First stop band for sound in a laminate of six layers

Longitudinal waves cross an infinite laminate of period 1, obeying −(p u′)′ = λ w u with λ = (2πν)². Its layers have thicknesses d = 0.35, 0.2, 0.05, 0.05, 0.25 and 0.1, moduli p = 20, 50, 10, 10, 20 and 50, and densities w = 3, 12, 2, 12, 8 and 1. Bound the frequencies ν₁ and ν₂ at the edges of the first gap.

Bounds are rounded outwards (lower ones down, upper ones up). Percentages come from the printed numbers, and those after “at least” are rounded down.

The edges are the two lowest antiperiodic eigenvalues λⱼ = 1/xⱼ, and by Hadamard's theorem the period's transfer matrix has (2 + tr T)/4 = Π(1 − λxⱼ). A layer with r = d/p, m = wd and φ² = λrm multiplies (u, pu′) by [[cos φ, r sin φ/φ], [−λm sin φ/φ, cos φ]]. The running product T is a power series with exact rational coefficients, shown here cut short and rounded:

through layer | r | m | T₁₁ | T₁₂ | T₂₁ | T₂₂
1 | 0.0175 | 1.05 | 1 − 0.0091875λ + 1.4068×10⁻⁵λ² | 0.0175 − 5.3594×10⁻⁵λ | −1.05λ + 0.0032156λ² | 1 − 0.0091875λ + 1.4068×10⁻⁵λ²
2 | 0.004 | 2.4 | 1 − 0.0181875λ + 8.1591×10⁻⁵λ² | 0.0215 − 0.00018074λ | −3.45λ + 0.034146λ² | 1 − 0.0559875λ + 0.00025783λ²
3 | 0.005 | 0.1 | 1 − 0.0356875λ + 0.00025831λ² | 0.0265 − 0.00046647λ | −3.55λ + 0.036835λ² | 1 − 0.0583875λ + 0.00029009λ²
4 | 0.005 | 0.6 | 1 − 0.0549375λ + 0.00050527λ² | 0.0315 − 0.00080066λ | −4.15λ + 0.063873λ² | 1 − 0.0757875λ + 0.00066588λ²
5 | 0.0125 | 2 | 1 − 0.11931λ + 0.0022326λ² | 0.044 − 0.0021938λ | −6.15λ + 0.23396λ² | 1 − 0.15129λ + 0.0035031λ²
6 | 0.002 | 0.1 | 1 − 0.13171λ + 0.0027128λ² | 0.046 − 0.0025009λ | −6.25λ + 0.24651λ² | 1 − 0.15579λ + 0.0037378λ²

The full, unrounded product has
(2 + tr T)/4 ≈ 1 − 0.071875 λ + 0.00161265 λ² − 1.34763×10⁻⁵ λ³ + 5.86680×10⁻⁸ λ⁴ − 1.56792×10⁻¹⁰ λ⁵ + …

The xⱼ are the Green's operator's eigenvalues, all positive, and Newton's identities give its traces sₙ = Σ xⱼⁿ:
s₁ = Σr Σm/4 = 0.046×6.25/4 = 0.071875
s₂ ≈ 0.071875 s₁ − 0.00161265 × 2 ≈ 0.00194072
s₃ ≈ 0.071875 s₂ − 0.00161265 s₁ + 1.34763×10⁻⁵ × 3 ≈ 6.40089×10⁻⁵
s₄ ≈ 0.071875 s₃ − 0.00161265 s₂ + 1.34763×10⁻⁵ s₁ − 5.86680×10⁻⁸ × 4 ≈ 2.20487×10⁻⁶
s₅ ≈ 0.071875 s₄ − 0.00161265 s₃ + 1.34763×10⁻⁵ s₂ − 5.86680×10⁻⁸ s₁ + 1.56792×10⁻¹⁰ × 5 ≈ 7.79720×10⁻⁸

Since x₁ ≤ s₁, ν₁ ≥ 0.593 (Lyapunov, Krein). The ratio sₙ/sₙ₋₁ bounds x₁ from below, being a weighted mean of the xⱼ. Likewise the roots of (s₃ − xs₂)(s₅ − xs₄) = (s₄ − xs₃)² are Ritz values, and bound x₁ and x₂ from below. From these s₂ to s₅, x² − 0.056024x + 0.00071167 ≈ 0, so x₁ ≥ 0.036556 and x₂ ≥ 0.0194. Each leaves less of s₅ for the other: x₁⁵ + x₂⁵ ≤ s₅, with x₂ ≤ x₁, gives x₁ ≤ 0.037608 and x₂ ≤ 0.0264. The exact traces confirm all four. Without rounding, in terms of ν = 1/(2π√x), and ending at other traces, against a true gap of about 0.22008 (uncertified, from the roots of 2 + tr T):

last trace | ν₁ | ν₂ | share of the gap proved
1 | ≥ 0.593 | ≥ 0.839 | none
2 | [0.758, 0.969] | ≥ 0.901 | none
3 | [0.795, 0.877] | ≥ 0.912 | 15.9%
4 | [0.810, 0.854] | [0.929, 2.011] | 34.1%
5 | [0.820, 0.833] | [0.980, 1.141] | 66.8%
6 | [0.8246, 0.8259] | [1.030, 1.057] | 92.7%
7 | [0.82509, 0.82521] | [1.0431, 1.0467] | 99.0%
8 | [0.8251367, 0.8251454] | [1.04493, 1.04542] | 99.9%
9 | [0.8251398, 0.8251406] | [1.045183, 1.045250] | 99.98%

Nine traces take 30 ms and forbid 0.8251406 < ν < 1.045183, a band 24% as wide as its central frequency. By their upper bounds, the two edges supply at least 51% and 32% of s₁, and 80% and 19% of s₃. The travel time is Σ√(rm) ≈ 0.1356 + 0.09798 + 0.02236 + 0.05477 + 0.1581 + 0.01414, so Bragg's condition gives ν ≈ 1.04, inside the gap.